Is FBaCl linear or bent?

Let ρ be the departure of the F–Ba–Cl angle of FBaCl from 180°, in radians, and model the bend as motion in a whole plane with radius ρ. In cm⁻¹,

H = −0.31∇² + V, V = −2487ρ² + 1417ρ⁴.

V was fitted to MP2/def2-TZVPP energies along a relaxed scan, cut at ρ = 1.1 to suit the fit (rms error 20 cm⁻¹), and K = 0.31 comes from the mass-weighted length of that path's inner part; the rounded numbers define H. Its levels E(n, ℓ) have n radial nodes and angular momentum ℓ. Bound γ = 1 − 4[E(0,1) − E(0,0)]/[E(1,0) − E(0,0)], which is −1 for a harmonic linear molecule and +1 for a rigidly bent one. All claims are about this model, not about experiment.

Bounds, including derived ones, are rounded outwards (lower ones down, upper ones up). Slacks come from the printed numbers.

V is lowest, −1091.24, at an angle of 126.3°. Put t = ρ². The uncertainty relation in sector ℓ is ⟨−∇²⟩⟨t⟩ ≥ (ℓ + 1)², so a line under V(t) gives a bound. V exceeds its tangent at t = b by 1417(t − b)². For ℓ = 0, b = 0.8777 gives −1091.60 + 2√(0.31·0.4018), so E(0,0) ≥ −1091. For ℓ = 1, b = 0.8781 gives −1092.59 + 4√(0.31·1.5354), so E(0,1) ≥ −1090. For ℓ = 2, b = 0.8788 gives −1094.33 + 6√(0.31·3.5192), so E(0,2) ≥ −1089.

From above, the radial function ρ^p exp(−kt) has ⟨tʲ⟩ = (p + 1)…(p + j)/(2k)ʲ and kinetic energy 2Kk(1 + ℓ²/p), or 2Kk at ℓ = 0. For ℓ = 0, p = 54 and k = 31.6 give kinetic energy 19.592 and ⟨V⟩ = −2164.320 + 1092.663, so E(0,0) ≤ −1052.06. For ℓ = 1, p = 54 and k = 31.6 give kinetic energy 19.955 and ⟨V⟩ = −2164.320 + 1092.663, so E(0,1) ≤ −1051.70. For ℓ = 2, p = 54 and k = 31.6 give kinetic energy 21.043 and ⟨V⟩ = −2164.320 + 1092.663, so E(0,2) ≤ −1050.61.

Barta's bound, the least local energy Hψ/ψ of a nodeless radial function, can follow the shape of V. The function exp(−45.3t)(1 + 2.17t)^60 has local energy

(−105.276 − 11181.1t + 11585.4t² − 17543.5t³ + 6672.51t⁴)/(1 + 2.17t)²,

which dips to −1053.76 at t = 0.42 and −1054.51 at t = 0.9. The table gives its minimum, checked by Sturm's theorem, and each bound's slack, which is its distance to the opposite bound in the last row of the final table, relative to the zero-point energy 38.99.

ℓ | Barta's function | bound | slack | slack of the tangent | slack from above
0 | exp(−45.3t)(1 + 2.17t)^60 | −1054.6 | 6.0% | 99% | 0.48%
1 | ρ exp(−45.44t)(1 + 2.11t)^60 | −1054.2 | 5.9% | 98% | 0.47%
2 | ρ² exp(−45.6t)(1 + 2.05t)^60 | −1053.3 | 6.4% | 98% | 0.47%

E(1,0) has a node, so Barta's bound does not reach it. Write V = −1714.57 + 630.4ρ² + 1417(ρ² − 1.1)², and replace the square of R = ρ² − 1.1 by RPR ≤ R², where P projects on N states of the oscillator in front, as Bazley and Fox do. That lowers every level and leaves a finite matrix. With Ritz values from above, in N + 1 states:

N | E(0,0) | E(0,1) | E(0,2) | E(1,0) | γ | time
4 | [−1464, −540] | [−1436, −596] | [−1408, −646] | [−1408, −290] | no bound | 10 ms
8 | [−1243, −913] | [−1216, −942] | [−1189, −966] | [−1184, −702] | no bound | 20 ms
12 | [−1057.6, −1048.6] | [−1054.4, −1050.6] | [−1053.4, −1050.4] | [−1009, −943] | [0.29, 1.00] | 20 ms
16 | [−1052.307, −1052.235] | [−1051.947, −1051.870] | [−1050.835, −1050.782] | [−975.6, −974.4] | [0.9771, 0.9853] | 30 ms
20 | [−1052.2459, −1052.2452] | [−1051.8824, −1051.8821] | [−1050.7931, −1050.7928] | [−974.820, −974.794] | [0.981205, 0.981264] | 40 ms
24 | [−1052.2454, −1052.2453] | [−1051.8822, −1051.8821] | [−1050.7929, −1050.7928] | [−974.80057, −974.80032] | [0.981235, 0.981247] | 40 ms

So in this model FBaCl is close to the bent limit. Its ground level lies below the barrier to linearity, by about 1050 cm⁻¹. E(1,0) − E(0,2), which is zero for an oscillator, lies in [75.992, 75.993].

Gaps and ratios use the printed bounds unless stated. Intermediate decimals and uncertified values are each rounded from full precision. The verdict uses the row N = 24.